A particle in a polyiamond of 27 triangles

·· ·· ·· ·· ·· ·· ·· ·· ▲A ·· ··
·· ·· ·· ·· ·· ▲B ·· ▲C ▼D ▲E ··
·· ·· ·· ▼F ▲G ▼H ▲I ▼J ▲K ▼L ▲M
▼N ▲O ▼P ▲Q ▼R ▲S ▼T ▲U ▼V ▲W ··
·· ·· ·· ▼X ·· ·· ▲Y ▼Z ▲a ·· ··

These equilateral triangles of side 1 are joined along their common edges. Bound the lowest eigenvalue λ₁ of the continuum −∇² with hard walls. Then enclose the next levels.

Bounds are rounded outwards (lower ones down, upper ones up), and the tabulated levels μ are rounded down. Gaps and ratios come from the printed bounds.

The area is 27√3/4, so Faber–Krahn gives λ₁ ≥ 1.554. Along the three lattice directions, chord lengths ℓ are at most (5, 4, 4) in T and U; (4, 4, 4) in I; (5, 4, 3) in V. Each chord costs at least π²/ℓ², |∇ψ|² is 2/3 of the three squared derivatives' sum, and no triangle, listed or not, has a smaller Σ1/ℓ² than the first, so λ₁ ≥ (2π²/3)(1/25 + 1/16 + 1/16) ≥ 1.085.

Crouzeix–Raviart functions are linear on each triangle and match only at edge midpoints. Their lowest level μ obeys μu = 16u − 4s, where s sums u over the other edges of an edge's two triangles. By Collatz–Wielandt, the largest s/u for any positive u on the 29 inner edges bounds μ from below:

edge | u | s | s/u ≤
AD | 13 | 25 + 20 = 45 | 3.462
BH | 36 | 52 + 73 = 125 | 3.473
CD | 25 | 13 + 52 + 20 = 85 | 3.400
CJ | 52 | 25 + 81 + 75 = 181 | 3.481
DE | 20 | 13 + 25 + 30 = 68 | 3.400
EL | 30 | 20 + 58 + 26 = 104 | 3.467
FG | 28 | 52 + 44 = 96 | 3.429
GH | 52 | 36 + 28 + 44 + 73 = 181 | 3.481
GR | 44 | 28 + 52 + 32 + 38 = 150 | 3.410
HI | 73 | 36 + 52 + 81 + 82 = 251 | 3.439
IJ | 81 | 52 + 73 + 82 + 75 = 282 | 3.482
IT | 82 | 73 + 81 + 56 + 75 = 285 | 3.476
JK | 75 | 52 + 81 + 58 + 70 = 261 | 3.480
KL | 58 | 30 + 75 + 70 + 26 = 201 | 3.466
KV | 70 | 75 + 58 + 69 + 40 = 242 | 3.458
LM | 26 | 30 + 58 = 88 | 3.385
NO | 2 | 5 | 2.500
OP | 5 | 2 + 15 = 17 | 3.400
PQ | 15 | 5 + 32 + 14 = 51 | 3.400
QR | 32 | 44 + 15 + 14 + 38 = 111 | 3.469
QX | 14 | 15 + 32 = 47 | 3.358
RS | 38 | 44 + 32 + 56 = 132 | 3.474
ST | 56 | 82 + 38 + 75 = 195 | 3.483
TU | 75 | 82 + 56 + 69 + 54 = 261 | 3.480
UV | 69 | 70 + 75 + 54 + 40 = 239 | 3.464
UZ | 54 | 75 + 69 + 22 + 22 = 188 | 3.482
VW | 40 | 70 + 69 = 139 | 3.475
YZ | 22 | 54 + 22 = 76 | 3.455
Za | 22 | 54 + 22 = 76 | 3.455

So μ ≥ 16 − 4×195/56 = 29/14, from ST. Liu's bound 1/λ₁ ≤ 1/μ + (0.1893h)² allows for what such functions miss on triangles of side h. With h = 1 it gives λ₁ ≥ 1.928. From above, take a continuous piecewise linear ψ with these values on the lattice with h = 1/2, where dots lie on the wall:

                                     ·
                                   ·   ·
                         ·       ·   3   ·
                       ·   ·   ·   7   6   ·
             ·   ·   ·   5   ·  11  12   7   ·
               ·   3   9  13  16  17  11   4   ·
 ·   ·   ·   ·   ·   8  14  18  19  14   ·   ·   ·
   ·   0   0   1   4   8  11  14  12   5   ·
     ·   ·   ·   1   ·   ·   ·   6   ·   ·   ·
               ·   ·       ·   2   2   ·
                 ·       ·   ·   ·   ·   ·

With Σψ² = 3127 and Σψψ′ = 7497 over neighbouring pairs, λ₁ ≤ 32(9381 − 7497)/(9381 + 7497) ≤ 3.572. On finer meshes, the same two methods give:

h | edges | μ | lower | upper | gap/upper | time
1/2 | 139 | 2.640 | 2.579 | 3.561 | 28% | 9 ms
1/4 | 602 | 2.8588 | 2.840 | 3.211 | 12% | 20 ms
1/8 | 2500 | 2.950 | 2.945 | 3.093 | 4.8% | 60 ms
1/16 | 10184 | 2.989 | 2.987 | 3.049 | 2.0% | 0.7 s (also bounding λ₂ to λ₉)

The finest mesh also proves λ₂ ≥ ρ = 5.23. For a normalized trial state u of energy Λ < ρ and a field σ with div σ = −Λu, let η² = ∫|σ − ∇u|². Lehmann–Goerisch gives 1/λ₁ ≤ 1/Λ + ρη²/(Λ²(ρ − Λ)).

degree | triangles | η² | lower | upper Λ | gap/upper | time
2 | 108 | 0.12 | 2.83 | 3.10 | 8.7% | 10 ms
4 | 108 | 0.03034 | 2.965 | 3.03666 | 2.4% | 20 ms
2 | 260, graded | 0.016 | 2.994 | 3.032 | 1.3% | 20 ms
4 | 412, graded | 0.00014 | 3.01775 | 3.01809 | 0.011% | 50 ms

With λ₆ ≥ 11.8 and five trial states of degree 4, the matrix form of the same bound gives:

level | Liu, h = 1/16 | lower | upper | upper over λ₁'s
2 | 5.231 | 5.26051 | 5.26095 | 1.74
3 | 7.090 | 7.1483 | 7.1497 | 2.37
4 | 9.431 | 9.5295 | 9.5341 | 3.16
5 | 11.03 | 11.100 | 11.111 | 3.68